Is there a gap in a qutrit chain with the moves 021 ↔ 112 and 111 ↔ 121?

Each site of an infinite chain has the states |0⟩, |1⟩, |2⟩, and H = Σhᵢ, where hᵢ acts on 3 consecutive sites as P₁ + P₂ + (1/2)P₃, with orthogonal projectors on
P₁: |021⟩ + 2|112⟩
P₂: |111⟩ − 3|121⟩
P₃: the span of |012⟩, |202⟩
Bound Δ, the infimum of the positive spectrum over all finite defects and domain walls between zero-energy states.

All bounds are rounded outwards (lower ones down, upper ones up). The percentage width comes from the printed bounds.

Up to period 3, the repeating patterns on which no term acts are 0, 2, 01, 001, 002, 011 and 122.

Upper bounds. H maps a finite defect in such patterns only to other shapes and positions of it, and any positive level among these is at least Δ. A search of thousands of defects for low levels gave these examples:
- …222 11 222… and …222 021 222… form a closed class, which stays in place. On it 10H = [[8,4], [4,7]]. Here the lowest level is (15 − √65)/20 ≤ 0.3469.
- …000 111 000… and …000 121 000… form a closed class, which stays in place. On it 10H = [[1,−3], [−3,14]]. Here the lowest level is (15 − √205)/20 ≤ 0.03411.
- …000 111 222…, …000 121 222… and …000 1021 222… form a closed class, which stays in place. On it 10H = [[9,−3,4], [−3,14,0], [4,0,2]]. Here the lowest level is at most 0.00688308, a root of 100x³ − 250x² + 147x − 1.

On 4 sites, h₁+h₂ splits the strings on which it acts into connected classes:
0012 (and 9 more with this spectrum): 1/2
0021 0112 (and 4 more with this spectrum): [[1,2], [2,4]]/5, eigenvalues 0, 1
0111 0121: [[1,−3], [−3,14]]/10, characteristic polynomial 20x² − 30x + 1, eigenvalues (15 − √205)/20, (15 + √205)/20
0211 1111 1121 1211: [[2,0,4,0], [0,2,−3,−3], [4,−3,17,0], [0,−3,0,9]]/10, characteristic polynomial x(x − 1)(100x² − 200x + 27), eigenvalues 0, (10 − √73)/10, 1, (10 + √73)/10
1021 1112 1212: [[2,4,0], [4,9,−3], [0,−3,9]]/10, characteristic polynomial x(25x² − 50x + 23), eigenvalues 0, (5 − √2)/5, (5 + √2)/5
2021 2112: [[7,4], [4,8]]/10, characteristic polynomial 10x² − 15x + 4, eigenvalues (15 − √65)/20, (15 + √65)/20

On 5 sites, h₁+h₂+h₃ has these lowest classes:
00111 00121 (and 3 more with this spectrum): [[1,−3], [−3,14]]/10, characteristic polynomial 20x² − 30x + 1, eigenvalues (15 − √205)/20, (15 + √205)/20
00211 01111 01121 01211: [[2,0,4,0], [0,2,−3,−3], [4,−3,17,0], [0,−3,0,14]]/10, characteristic polynomial 1000x⁴ − 3500x³ + 3320x² − 505x + 9, eigenvalues 0.0205, 0.162, 1.46, 1.86
01021 01112 01212: [[2,4,0], [4,9,−3], [0,−3,14]]/10, characteristic polynomial 100x³ − 250x² + 147x − 1, eigenvalues 0.00688, 0.929, 1.56
02021 02112 11021 11112 11212 12021 12112: [[7,4,0,0,0,0,0], [4,10,0,0,4,0,0], [0,0,2,4,0,0,0], [0,0,4,10,−3,0,−3], [0,4,0,−3,17,0,0], [0,0,0,0,0,7,4], [0,0,0,−3,0,4,17]]/10, eigenvalues 0.0145, 0.377, 0.547, 0.961, …
02102 11202: [[2,4], [4,13]]/10, characteristic polynomial 10x² − 15x + 1, eigenvalues (15 − √185)/20, (15 + √185)/20
the 9 strings connected to 02111: eigenvalues 0, 0.0936, 0.184, 0.583, 1, …
20211 21111 21121 21211: [[7,0,4,0], [0,2,−3,−3], [4,−3,17,0], [0,−3,0,9]]/10, characteristic polynomial 1000x⁴ − 3500x³ + 3670x² − 1205x + 36, eigenvalues 0.0331, 0.574, 1.00, 1.89

Lower bounds. Let εₘ be the least nonzero level of m consecutive terms with open ends. Terms more than 2 apart commute, so their products are ≥ 0, and ‖h‖ ≤ 1. Squaring the block and adding its translates, as Knabe did, then gives Δ ≥ (mεₘ − 2²)/(m − 2), which no length below makes positive. More flexibly, a semidefinite program makes Σᵢⱼhᵢhⱼ/(m − |i − j|) − γΣhᵢ/m + Y⊗1 − 1⊗Y ≥ 0 on the block, where Y acts on the excited states of m − 1 terms, within each class of strings that they connect. Over all translates Y cancels and only distant products are missing, so H² ≥ γH and Δ ≥ γ.
m | largest matrix | εₘ ≥ | in the class of | unknowns in Y | γ | seconds
3 | 9 | 0.00688 | 01021 | 30 | fails (≈ −0.66) | 0.04
4 | 19 | 0.00688 | 001021 | 182 | fails (≈ −0.16) | 0.2
5 | 40 | 0.00688 | 0001021 | 938 | fails (≈ −0.0065) | 0.8
6 | 85 | 0.00688 | 00001021 | 4439 | 0.00688306 | 17

What mattered at m = 6. Each version of that inequality is limited by a worst block state (uncertified), whose products at distance 0, 1, … add up to about the best γ, in units of its energy. With Y = 0 it has 43, 22, 35, ≈0, ≈0, ≈0% of its energy on successive terms (averaged over degenerate states), whereas Y forces equal shares.
version | % of its energy in the leading parts of h | products by distance | γ
Y = 0 | P₁: 57, P₂: 38, P₃: 5 | 0.974, −0.501, −0.799, ≈0, ≈0, ≈0 | none
no products beyond distance 2 | P₁: 55, P₂: 41, P₃: 4 | 0.983, −0.664, −0.467 | none
full | P₃: 63, P₂: 34, P₁: 3 | 0.6844, −0.6775, ≈0, ≈0, ≈0, ≈0 | 0.00688306

So 0.00688306 ≤ Δ ≤ 0.00688308, a width of under 0.001% of the upper bound.